Band bottom of a rectangular array of quantum dots with plane group pg

A particle in the infinite continuum has H = −∇²/(4π²) + V. The cell is spanned by perpendicular vectors of lengths 1 and 0.8. With centres in fractional coordinates, V = −25 in discs of radius 0.14 centred at (0.2, 0.2) and (0.8, 0.7); V = −50 in discs of radius 0.09 centred at (1/4, 0.8) and (3/4, 0.3); and V = 0 elsewhere. Bound its least energy E₀.

Bounds are rounded outwards (lower ones down, upper ones up), and each term in a sum's upper bound is rounded up. Percentage widths come from the printed numbers.

The discs fill f = 2×π×0.14²/0.8 ≈ 0.153938 and 2×π×0.09²/0.8 ≈ 0.063617 of the cell. So ⟨V⟩ ≈ −7.0293, its variance is σ² ≈ 205.843, and −50 ≤ E₀ ≤ −7.02. Wave vectors are listed in the reciprocal basis, so exp(2πi G·r) is periodic for integers G = (h, j), and |G|² = h² + 1.5625j². The ground state is periodic, and every wave but the constant has kinetic energy t = |G|² ≥ 1. Temple's bound fails, since 1 − 50 doesn't exceed ⟨V⟩. Capping all those t at 1 lowers H to 1 + V minus the projector on the constant. So E is a lower bound if 1 + V − E is positive, with harmonic mean at least 1. At E = −49.07 that mean is 1/(0.153938/25.07 + 0.063617/0.07 + 0.782445/50.07) ≈ 1.075.

The Fourier coefficients are V(G) = Σ V f F S, where F = 2J₁(x)/x at x = 2π|G| × radius, and S is the mean of exp(−2πi G·r) over the centres. Let w sum |V(G)|² over a set of equivalent G, so that by Parseval the w total σ². Among the first shells, it vanishes for (0, 1). Off the constant, H ≥ t − 50, so by the Schur complement any E below −49 with Σ w/(t − 50 − E) ≤ ⟨V⟩ − E is a lower bound. Try E = −49.44, with F and w calculated from unrounded values:

G | count | t | x | F | S | w | w/(t − 0.56) ≤
(1, 0) | 2 | 1 | 0.88, 0.57 | 0.906, 0.961 | 0.309, 0 | 2.3236 | 5.281
(1, 1) | 4 | 2.5625 | 1.41, 0.91 | 0.772, 0.901 | −0.905 − 0.294i, 0.951 − 0.309i | 12.376 | 6.181
(2, 0) | 2 | 4 | 1.76, 1.13 | 0.660, 0.848 | −0.809, −1 | 45.187 | 13.136
(2, 1) | 4 | 5.5625 | 2.07, 1.33 | 0.550, 0.794 | −0.559 − 0.182i, 0 | 6.198 | 1.239
(0, 2) | 2 | 6.25 | 2.20, 1.41 | 0.506, 0.770 | −0.809 − 0.588i, −0.809 + 0.588i | 25.472 | 4.477
(1, 2) | 4 | 7.25 | 2.37, 1.52 | 0.445, 0.737 | −0.25 − 0.182i, 0 | 1.119 | 0.168
(3, 0) | 2 | 9 | 2.64, 1.70 | 0.348, 0.681 | −0.809, 0 | 2.354 | 0.279

The remaining 110.813, or 54% of σ², has t ≥ 10.25 and adds at most 11.436. The total, 42.197, is under ⟨V⟩ − E ≥ 42.410, so E₀ ≥ −49.44, which is worse than −49.07.

Now keep all waves below t = Λ, and write [g] for a function's matrix in them. Schur's bound subtracts ([V²] − [V]²)/(Λ − 50 − E) from [V]. Capping the kinetic energy at Λ replaces [V] by [1/(Λ + V − E)]⁻¹ − Λ + E, since a positive g is at least [1/g]⁻¹. Either way, E is a lower bound if t plus that matrix has no eigenvalue below E.

waves | Λ | Ritz (upper) | Schur | capped | width/(⟨V⟩ − E₀) | time
1 | 1 | −7.02 | −53.44 | −49.07 | 133% | 3 ms
9 | 4 | −15.42 | −56.94 | −46.66 | 99% | 5 ms
23 | 10.25 | −25.64 | −57.94 | −43.34 | 56% | 7 ms
71 | 29 | −36.39 | −46.21 | −40.06 | 12% | 16 ms
199 | 80.6 | −38.36 | −39.36 | −39.03 | 2.1% | 0.1 s
603 | 239 | −38.58 | −38.74 | −38.72 | 0.44% | 2.0 s

So −38.72 ≤ E₀ ≤ −38.58. From 71 waves on, the width falls about as Λ^−1.5. The Ritz state has kinetic energy 8.8, and 0.00080% and 95% of its weight in the two sets of discs, which fill 15% and 6.4%.

Second-order perturbation theory has Σw/t ≈ 2.3236 + 4.8297 + 11.2968 + 1.1142 + 4.0755 + 0.1543 + 0.2616, plus at most 10.812. Its energy, in [−41.90, −31.08], isn't placed on either side of E₀ by these bounds.

At other strengths:

V scaled by | ⟨V⟩ | capped, one wave | E₀ from 199 waves
−1 | 7.03 | 0.21 | [1.075, 1.103]
0.25 | −1.76 | −11.57 | [−5.286, −5.195]
1 | −7.03 | −49.07 | [−39.03, −38.36]
4 | −28.12 | −199.07 | [−187.1, −184.8]